A spin-4 Bose gas with collision energies 3, 7, 9, 0, 6: bounds for all particle numbers

N bosons of spin f = 4 share one spatial mode, so each has 9 states. With n_F the number of pairs of total spin F = 0, 2, 4, 6, 8,
H = 3 n₀ + 7 n₂ + 9 n₄ + 6 n₈.
Bound the ground-state energy E_N for every N, and the energy per pair e = lim 2E_N/N².

After allowing for any numerical error, bounds are rounded outwards (lower ones down, upper ones up), and the certificate's constant and x_F terms down. Gaps and percentages come from the printed numbers.

The energy per pair is linear in the fractions x_F of pairs with each F, and any condensate bounds it from above. In one Zeeman state the x_F are squared Clebsch–Gordan coefficients, and the energies are about 6 for |4⟩, 3.2 for |3⟩, 5.417 for |2⟩, 5.483 for |1⟩ and 5.084 for |0⟩. The lowest has x = (0, 0, 0, 7/15, 8/15). Among all superpositions of two Zeeman states, the following have the two lowest interior minima. The state √p |4⟩ + √(1 − p) |1⟩ has at most 6 p² + 5.4832 (1 − p)² + (12/5) p(1 − p), which is at most 3.464 at p = 0.472. The state √p |4⟩ + √(1 − p) |0⟩ has at most 6 p² + 5.0844 (1 − p)² + (636/143) p(1 − p), which is at most 3.852 at p = 0.431. A search over all 9 amplitudes finds nothing below the best of these, so e ≤ 3.200, with x ≈ (0, 0, 0, 0.467, 0.533).

For k = 1, …, 8, the rank-k multipole's square, N + 2 Σ R_k(F) n_F with the 6j symbol R_k(F) = 9{4 4 F; 4 4 k}, isn't negative. So G_k = Σ R_k(F) x_F ≥ −1/(N − 1), which tends to 0. Minimizing over the x_F under such conditions bounds e from below. Start from e ≥ 0 at x₆ = 1, and each time impose the violated one that gains most. Bounds come from the unrounded minima.
1. G₃ = (−770 x₀ − 167 x₂ + 365 x₄ − 119 x₆ + 196 x₈)/770 is −0.155 there. Imposing G₃ ≥ 0 gives e ≥ 2.212, at x₄ = 119/484 and x₆ = 365/484. In its place, G₂ (which was −0.51) would give 1.018.
2. G₂ = (1540 x₀ + 883 x₂ − 230 x₄ − 791 x₆ + 784 x₈)/1540 is −0.424 there. Imposing G₂ ≥ 0 gives e ≥ 2.807, at x₀ = 2/57, x₆ = 88/171 and x₈ = 77/171. In its place, G₁ (which was −0.085) would give 2.223.
3. G₇ = (−1430 x₀ + 364 x₂ + 560 x₄ + 76 x₆ + x₈)/1430 is −0.00742 there. Imposing G₇ ≥ 0 gives e ≥ 2.840, at x₀ ≈ 0.031, x₂ ≈ 0.013, x₆ ≈ 0.513 and x₈ ≈ 0.443.
All 8 now hold. As Σ x_F = 1,
3 x₀ + 7 x₂ + 9 x₄ + 6 x₈ ≥ 2.8399 + 1.054 G₃ + 5.674 G₂ + 4.46 G₇ + 4.7613 x₄,
so for every N, 2.8399 N(N − 1) − 11.188 N ≤ 2E_N ≤ (16/5) N(N − 1). This certificate is rounded. The unrounded one, which isn't printed, proves the stronger 2.840.

Unrounded, the best condensate has G₁ ≈ 0.45, G₂ ≈ 0.032, G₃ ≈ 0.064, G₄ ≈ 0.22, G₅ ≈ 0.21, G₆ ≈ 0.10, G₇ ≈ 0.025, G₈ ≈ 0.0026. Its excess of 0.3601 over 2.8399 comes from the certificate's terms (multiplier times value in the unrounded state), led by 5.674·0.0318 for G₂ (50%), 4.46·0.0252 for G₇ (31%) and 1.054·0.0636 for G₃ (19%).

Any q of the bosons have at least the q-particle ground energy, so that energy per pair also bounds e. It can be taken for the plain H, or after subtracting the best multiples of the G_k.
q | levels | e ≥, plain | e ≥, with G_k | gap | time
2 | 5 | 0.000 | 2.840 | 21% | <1 ms
3 | 13 | 1.599 | 2.876 | 19% | 0.1 s
4 | 33 | 2.133 | 2.876 | 19% | 0.2 s
6 | 151 | 2.559 | 2.921 | 16% | 0.2 s
8 | 526 | 2.742 | 2.972 | 13% | 0.6 s
Gaps are shares of 221/45 − 3.200, the gain over the mean pair energy. So 2.972 ≤ e ≤ 3.200, with the lower bound from the row q = 8, whose own certificate isn't printed. With the energy capped at that upper bound, the linear program proves that the optimal condensate has x₀ ≤ 0.058 and a spin per boson, √(20 G₁), of 2.06 to 3.00.

At finite N, the bounds on E_N are:
N | ≥ (same certificate) | ≥ (linear program at this N) | ≤ (diagonalization) | ≤ (condensate)
6 | 9.0 | 17.2 | 38.5 | 48.0
8 | 34.7 | 45.4 | 76.9 | 89.6
9 | 51.8 | 63.7 | 100.9 | 115.2
12 | 120.3 | 135.4 | 191.9 | 211.2
16 | 251.2 | 270.4 | 357.9 | 384.0